Density-matrix bounds for the bromomethyl anion (H₂CBr⁻) as its C–H bonds stretch, (4e, 4o)

The model geometry is Cs, with these bond lengths in Å: C–Br 2.11; each C–H 1.12. Angles: H1–C–H2 100°, H1–C–Br 96°. From there C–H1 and C–H2 are set to r = 1, 1.12, 1.3, 1.6, 1.9, 2.2 and 2.8 Å, the pieces moving rigidly. At each point H is the Coulomb Hamiltonian of 4 electrons in the 4 natural orbitals of a ¹A′ CASSCF/def2-SVP solution, with 20 inner orbitals (15 a′, 5 a″) kept full. This finite model is defined by its integrals in double precision, and its lower bounds say nothing about the continuum.

Orbitals at 1.12 Å (Cs labels; main atomic weights):
1 (a′): σ(C–H); H 1s 45%, C 2p 44%
2 (a″): σ(C–H); C 2p 51%, H 1s 49%
3 (a′): σ*(C–H); H 1s 48%, C 2s 23%
4 (a″): σ*(C–H); H 1s 49%, C 2p 43%

E(r) is H's lowest singlet eigenvalue, in millihartree (mEh) from −2611.026 hartree. The correlation energy will mean its depth below the restricted Hartree–Fock solution of H that is reached from Φ, the closed-shell determinant of these orbitals with most weight in that state. How do the lower bounds hold up along this path, and do MP2 or coupled cluster fall below them?

Energy bounds are rounded outwards (lower ones down, upper ones up), and MP2, CCSD and CCSD(T) energies towards E. The bounds' gaps, and the percentages that follow, come from the printed numbers.

⟨H⟩ is linear in the one- and two-electron density matrices (the moments), so its minimum under conditions that every state obeys is a lower bound, here certified in interval arithmetic. The minimizing moments are called the optimum. With annihilators a, occupations n = a†a and their total N, ⟨B†B⟩ ≥ 0 for any linear combination B of monomials aa (D), a†a† (Q) or a†a (G). For aaa (T1) or a†aa (T2), the three-electron terms cancel in ⟨B†B + BB†⟩ ≥ 0. The moments are spin-invariant, and obey the sum rules ⟨X(N − 4)⟩ = ⟨XS_z⟩ = 0 for X = 1 or a†a.

Full CI gives the trial state Ψ (¹A′), which is numerically exact, so the gaps below are the lower bounds' own slack.
r | natural occupations | weight of Φ | correlation energy | E ≤
1 Å | 1.99 1.98 0.02 0.02 | 0.98 | 31.0 | −14.289
1.12 Å | 1.98 1.98 0.02 0.02 | 0.98 | 37.2 | −36.787
1.3 Å | 1.96 1.96 0.04 0.04 | 0.96 | 48.1 | −16.490
1.6 Å | 1.91 1.91 0.09 0.08 | 0.91 | 71.5 | 53.971
1.9 Å | 1.83 1.81 0.19 0.17 | 0.83 | 103 | 114.016
2.2 Å | 1.71 1.69 0.31 0.29 | 0.72 | 142 | 155.130
2.8 Å | 1.40 1.37 0.63 0.60 | 0.46 | 235 | 194.446

Lower bounds, with each gap as a share of the correlation energy:
r | DQ | DQG | DQG+T1 | DQG+T1+T2
1 Å | −57.1 (138%) | −15.086 (2.6%) | −14.358 (0.22%) | −14.297 (0.026%)
1.12 Å | −84.8 (129%) | −37.759 (2.6%) | −36.884 (0.26%) | −36.798 (0.030%)
1.3 Å | −73.5 (119%) | −17.760 (2.6%) | −16.655 (0.34%) | −16.516 (0.054%)
1.6 Å | −21.9 (106%) | 52.051 (2.7%) | 53.557 (0.58%) | 53.876 (0.13%)
1.9 Å | 11.7 (99.3%) | 111.18 (2.8%) | 113.079 (0.91%) | 113.774 (0.23%)
2.2 Å | 19.3 (96%) | 151.04 (2.9%) | 153.583 (1.1%) | 154.665 (0.33%)
2.8 Å | −27 (94%) | 189.67 (2.0%) | 193.394 (0.45%) | 194.079 (0.16%)
mean seconds | 0.02 | 0.03 | 0.04 | 0.08

Next is the DQG optimum, uncertified. An eigenvalue is the least value of a condition's mean square over B with coefficients of norm 1 (– if above −10⁻⁵).
r | DQG gap | largest difference from Ψ's occupations | T1 eigenvalue | T2 eigenvalue | gap closed by T1
1 Å | 0.797 | 0.0010 | −0.0010 | −0.0018 | 91%
1.12 Å | 0.972 | 0.0017 | −0.0012 | −0.0022 | 90%
1.3 Å | 1.270 | 0.0031 | −0.0023 | −0.0040 | 87%
1.6 Å | 1.920 | 0.0064 | −0.0055 | −0.0097 | 78%
1.9 Å | 2.836 | 0.0078 | −0.012 | −0.021 | 67%
2.2 Å | 4.09 | 0.014 | −0.025 | −0.043 | 62%
2.8 Å | 4.776 | 0.028 | −0.052 | −0.089 | 78%

At 1.12 Å, Ψ has the leading weights |2200⟩ 0.978, |1111⟩ 0.0094, |2002⟩ 0.0052 (digits are occupations of that point's natural orbitals, in order). The DQG optimum violates T1, for example on orbitals 2 [σ(C–H)] and 3, 4 [σ*(C–H)]. Take B₁ = a₃↓a₃↑a₂↑ and B₂ = a₄↓a₄↑a₂↑ (braces are anticommutators).
rounded mean of | Ψ | DQG
{B₁†, B₁} = n₂↑n₃↑n₃↓ + (1−n₂↑)(1−n₃↑)(1−n₃↓) = 1 − n₂↑ − n₃↑ − n₃↓ + n₂↑n₃↑ + n₂↑n₃↓ + n₃↑n₃↓ | 0.0100 | 0.0112
{B₂†, B₂} = n₂↑n₄↑n₄↓ + (1−n₂↑)(1−n₄↑)(1−n₄↓) | 0.0022 | 0.0009
{B₁†, B₂} = [n₂↑ + (1−n₂↑)]a†₃↑a†₃↓a₄↓a₄↑ = a†₃↑a†₃↓a₄↓a₄↑ | 0.0047 | 0.0050
For B = B₁ − 2B₂, the last column gives ⟨B†B + BB†⟩ = 0.0112 + 4×0.0009 − 4×0.0050 = −0.0052, against 0.0000 in Ψ. Alone, this 2×2 block gives E ≥ −37.686, closing 7.5% of the gap.

At 2.8 Å, where the DQG gap is largest in mEh, Ψ has the leading weights |2200⟩ 0.457, |1111⟩ 0.206, |2020⟩ 0.135. The DQG optimum violates T1, for example on orbitals 1, 2 [σ(C–H)] and 4 [σ*(C–H)]. Take B₁ = a₄↑a₂↓a₂↑ and B₂ = a₄↑a₁↓a₁↑.
rounded mean of | Ψ | DQG
{B₁†, B₁} = n₂↑n₂↓n₄↑ + (1−n₂↑)(1−n₂↓)(1−n₄↑) = 1 − n₂↑ − n₂↓ − n₄↑ + n₂↑n₂↓ + n₂↑n₄↑ + n₂↓n₄↑ | 0.252 | 0.203
{B₂†, B₂} = n₁↑n₁↓n₄↑ + (1−n₁↑)(1−n₁↓)(1−n₄↑) | 0.012 | −0.001
{B₁†, B₂} = [n₄↑ + (1−n₄↑)]a†₂↑a†₂↓a₁↓a₁↑ = a†₂↑a†₂↓a₁↓a₁↑ | 0.055 | 0.089
The last column's −0.001 for B₂ is already impossible, and the cross term makes it worse. For B = B₁ − 2B₂, ⟨B†B + BB†⟩ = 0.203 − 4×0.001 − 4×0.089 = −0.157, against 0.080 in Ψ. Alone, this 2×2 block gives E ≥ 190.70, closing 22% of the gap.

MP2, CCSD (iterated from the CISD amplitudes) and CCSD(T) are floating-point values for the same H, on the restricted Hartree–Fock solution that Φ relaxes to. A value below a lower bound is marked with the first rung that shows it. Unmarked values lie above E.
r | HOMO–LUMO gap (hartree) | MP2 | CCSD | CCSD(T)
1 Å | 1.34 | −5.6 | −14.259 | −14.276
1.12 Å | 1.16 | −25.4 | −36.728 | −36.764
1.3 Å | 0.92 | 0.1 | −16.368 | −16.451
1.6 Å | 0.65 | 82.9 | 54.21 | 53.989
1.9 Å | 0.48 | 159.2 | 114.135 | 113.67 < DQG+T1+T2
2.2 Å | 0.38 | 217.7 | 154.13 < DQG+T1+T2 | 153.32 < DQG+T1
2.8 Å | 0.26 | 286.1 | 180.9 < DQG | 179.7 < DQG
CCSD(T) is below this H's exact energy at 1.9 Å, 2.2 Å and 2.8 Å, at 2.8 Å by at least 194.079 − 179.7 = 14.379 mEh (6.1% of the correlation energy). CCSD is below this H's exact energy at 2.2 Å and 2.8 Å, at 2.8 Å by at least 194.079 − 180.9 = 13.179 mEh (5.6% of the correlation energy).

One point's lower bound and another's upper bound enclose E(2.8 Å) − E(1.12 Å), which the trial energies put at 231.233.
conditions | at least | at most | width over that
DQG | 189.67 − (−36.787) = 226.457 | 194.446 − (−37.759) = 232.205 | 2.5%
DQG+T1 | 193.394 − (−36.787) = 230.181 | 194.446 − (−36.884) = 231.33 | 0.50%
DQG+T1+T2 | 194.079 − (−36.787) = 230.866 | 194.446 − (−36.798) = 231.244 | 0.16%
DQG proves that 1.12 Å is the lowest of these points in this orbital space, whereas DQ cannot rule out 1 Å or 1.3 Å.